Mean-field theory and entanglement in a compass model in a field on an open chain of four sites

Each site has a spin ½ with Pauli matrices X, Y, Z, and a string is a product of these. Is the lowest energy of a product of single-site states also a lower bound on the lowest eigenvalue E₀?
  (a) H = −X₁X₂ − Z₂Z₃ − X₃X₄ − X₁ − X₂ − X₃ − X₄
  (b) H = 4X₁X₂ + 3Z₂Z₃ + 4X₃X₄ − Z₁ − 2Z₂ − Z₃ − Z₄
  (c) H = −2X₁X₂ − 2Z₂Z₃ − 2X₃X₄ − Z₁ − Z₂ − Z₃ − Z₄

Bounds are rounded outwards (lower ones down, upper ones up). Percentages come from the rounded numbers as printed.

(a) Such a product, with Bloch vectors (xᵢ, yᵢ, zᵢ), has the energy E = −x₁x₂ − z₂z₃ − x₃x₄ − x₁ − x₂ − x₃ − x₄. Each vector has length at most 1, so with one Lagrange multiplier for each site,
  L = 2x₁² + 2(x₂² + z₂²) + 2(x₃² + z₃²) + 2x₄² ≤ 8,
and completing the squares gives
  2E + L + 4 = (1/2)(2z₂ − z₃)² + (3/2)z₃² + (1/2)(2x₁ − x₂ − 1)² + (3/2)(x₂ − 1)² + (1/2)(2x₃ − x₄ − 1)² + (3/2)(x₄ − 1)².
So every product of single-site states, and every mixture of them, has E ≥ −(8 + 4)/2 = −6.

Now allow entanglement, and take these blocks side by side (unnormalized, with Z = 1 on ↑):
  |↑⟩ + |↓⟩ on site 1, with ⟨X₁⟩ = 1
  4|↑↑⟩ + 3|↑↓⟩ + 3|↓↑⟩ + 4|↓↓⟩ on sites 2 and 3, with ⟨X₂⟩ = ⟨X₃⟩ = 24/25, ⟨Z₂Z₃⟩ = 7/25
  |↑⟩ + |↓⟩ on site 4, with ⟨X₄⟩ = 1
A term's mean is the product of its parts' means in the blocks. This gives ⟨H⟩ = −24/25 − 7/25 − 24/25 − 1 − 24/25 − 24/25 − 1 = −6.12. That is 2.0% deeper than the bound on products. So mean-field theory gives no lower bound, and every ground state is entangled.

On any set of mutually anticommuting strings P, Σ⟨P⟩² ≤ 1, because the operator Σ⟨P⟩P has the mean Σ⟨P⟩² and squares to that same number. These inequalities can be added with weights. The weighted sets
  1 × {X₁}
  1 × {X₁X₂, Z₂Z₃}
  1 × {Z₂Z₃, X₂}
  1 × {Z₂Z₃, X₃}
  1 × {X₄}
  1 × {Z₂Z₃, X₃X₄}
add up to ⟨X₁X₂⟩² + 4⟨Z₂Z₃⟩² + ⟨X₃X₄⟩² + ⟨X₁⟩² + ⟨X₂⟩² + ⟨X₃⟩² + ⟨X₄⟩² ≤ 6. By Cauchy–Schwarz, with each squared coupling divided by its coefficient in that sum,
  ⟨H⟩² ≤ 6·(1 + 1/4 + 1 + 1 + 1 + 1 + 1) = 75/2,
so all states have ⟨H⟩ ≥ −5√6/2 ≥ −6.1238.

Hence −6.1238 ≤ E₀ ≤ −6.12, a gap of 0.062% of the trial energy's depth below the spectrum's mean (at 0). Numerically (uncertified) E₀ ≈ −6.12311, so the upper bound has 82% of the slack.

(b) Here E = 4x₁x₂ + 3z₂z₃ + 4x₃x₄ − z₁ − 2z₂ − z₃ − z₄. With
  L = (11/3)(x₁² + z₁²) + (14/3)(x₂² + z₂²) + 4(x₃² + z₃²) + (13/3)(x₄² + z₄²) ≤ 50/3,
we have
  2E + L + 5806/4147 = 4(x₃ + x₄)² + (1/3)x₄² + (2/21)(6x₁ + 7x₂)² + (5/21)x₁² + (1/33)(11z₁ − 3)² + (1/39)(13z₄ − 3)² + (1/4)(3z₂ + 4z₃ − 1)² + (1/348)(29z₂ − 15)².
So every product of single-site states has E ≥ −(50/3 + 5806/4147)/2 ≥ −9.0334.

Now allow entanglement, and take these blocks side by side:
  5|↑↑⟩ − 2|↓↓⟩ on sites 1 and 2, with ⟨Z₁⟩ = ⟨Z₂⟩ = 21/29, ⟨X₁X₂⟩ = −20/29
  3|↑↓⟩ − 5|↓↑⟩ on sites 3 and 4, with ⟨Z₃⟩ = −8/17, ⟨Z₄⟩ = 8/17, ⟨X₃X₄⟩ = −15/17
This gives ⟨H⟩ = 4·(−20/29) + 3·(21/29)·(−8/17) + 4·(−15/17) − 21/29 − 2·(21/29) + 8/17 − 8/17 = −275/29 ≤ −9.4827. That is 5.0% deeper than the bound on products, so the ground state is entangled.

The weighted sets
  1 × {X₁X₂, Z₁}
  2 × {X₁X₂, Z₂}
  1 × {X₁X₂, Z₂Z₃}
  2 × {Z₂Z₃, X₃X₄}
  1 × {X₃X₄, Z₃}
  1 × {X₃X₄, Z₄}
add up to 4⟨X₁X₂⟩² + 3⟨Z₂Z₃⟩² + 4⟨X₃X₄⟩² + ⟨Z₁⟩² + 2⟨Z₂⟩² + ⟨Z₃⟩² + ⟨Z₄⟩² ≤ 8. By Cauchy–Schwarz,
  ⟨H⟩² ≤ 8·(16/4 + 9/3 + 16/4 + 1 + 4/2 + 1 + 1) = 128,
so all states have ⟨H⟩ ≥ −8√2 ≥ −11.3138.

Hence −11.3138 ≤ E₀ ≤ −9.4827, a gap of 19% of the trial energy's depth below the spectrum's mean (at 0). Numerically E₀ ≈ −9.6883, so the lower bound has 89% of the slack.

(c) Here E = −2x₁x₂ − 2z₂z₃ − 2x₃x₄ − z₁ − z₂ − z₃ − z₄. With
  L = (3/2)(x₁² + z₁²) + (7/2)(x₂² + z₂²) + (7/2)(x₃² + z₃²) + (3/2)(x₄² + z₄²) ≤ 10,
we have
  2E + L + 8/3 = (1/6)(3x₁ − 4x₂)² + (5/6)x₂² + (1/6)(−4x₃ + 3x₄)² + (5/6)x₃² + (1/6)(3z₁ − 2)² + (1/6)(3z₄ − 2)² + (1/14)(7z₂ − 4z₃ − 2)² + (11/42)(3z₃ − 2)².
So every product of single-site states has E ≥ −(10 + 8/3)/2 = −19/3 ≥ −6.3334.

Now allow entanglement, and take these blocks side by side:
  4|↑↑⟩ + |↓↓⟩ on sites 1 and 2, with ⟨Z₁⟩ = ⟨Z₂⟩ = 15/17, ⟨X₁X₂⟩ = 8/17
  4|↑↑⟩ + |↓↓⟩ on sites 3 and 4, with ⟨Z₃⟩ = ⟨Z₄⟩ = 15/17, ⟨X₃X₄⟩ = 8/17
This gives ⟨H⟩ = −2·(8/17) − 2·(15/17)·(15/17) − 2·(8/17) − 15/17 − 15/17 − 15/17 − 15/17 = −2014/289 ≤ −6.9688. That is 10% deeper than the bound on products, so the ground state is entangled.

The weighted sets
  1 × {X₁X₂, Z₁}
  1 × {X₁X₂, Z₂}
  1 × {X₁X₂, Z₂Z₃}
  1 × {Z₂Z₃, X₃X₄}
  1 × {X₃X₄, Z₃}
  1 × {X₃X₄, Z₄}
add up to 3⟨X₁X₂⟩² + 2⟨Z₂Z₃⟩² + 3⟨X₃X₄⟩² + ⟨Z₁⟩² + ⟨Z₂⟩² + ⟨Z₃⟩² + ⟨Z₄⟩² ≤ 6. By Cauchy–Schwarz,
  ⟨H⟩² ≤ 6·(4/3 + 4/2 + 4/3 + 1 + 1 + 1 + 1) = 52,
so all states have ⟨H⟩ ≥ −2√13 ≥ −7.2112.

Hence −7.2112 ≤ E₀ ≤ −6.9688, a gap of 3.5% of the trial energy's depth below the spectrum's mean (at 0). Numerically E₀ ≈ −6.9879, so the lower bound has 92% of the slack.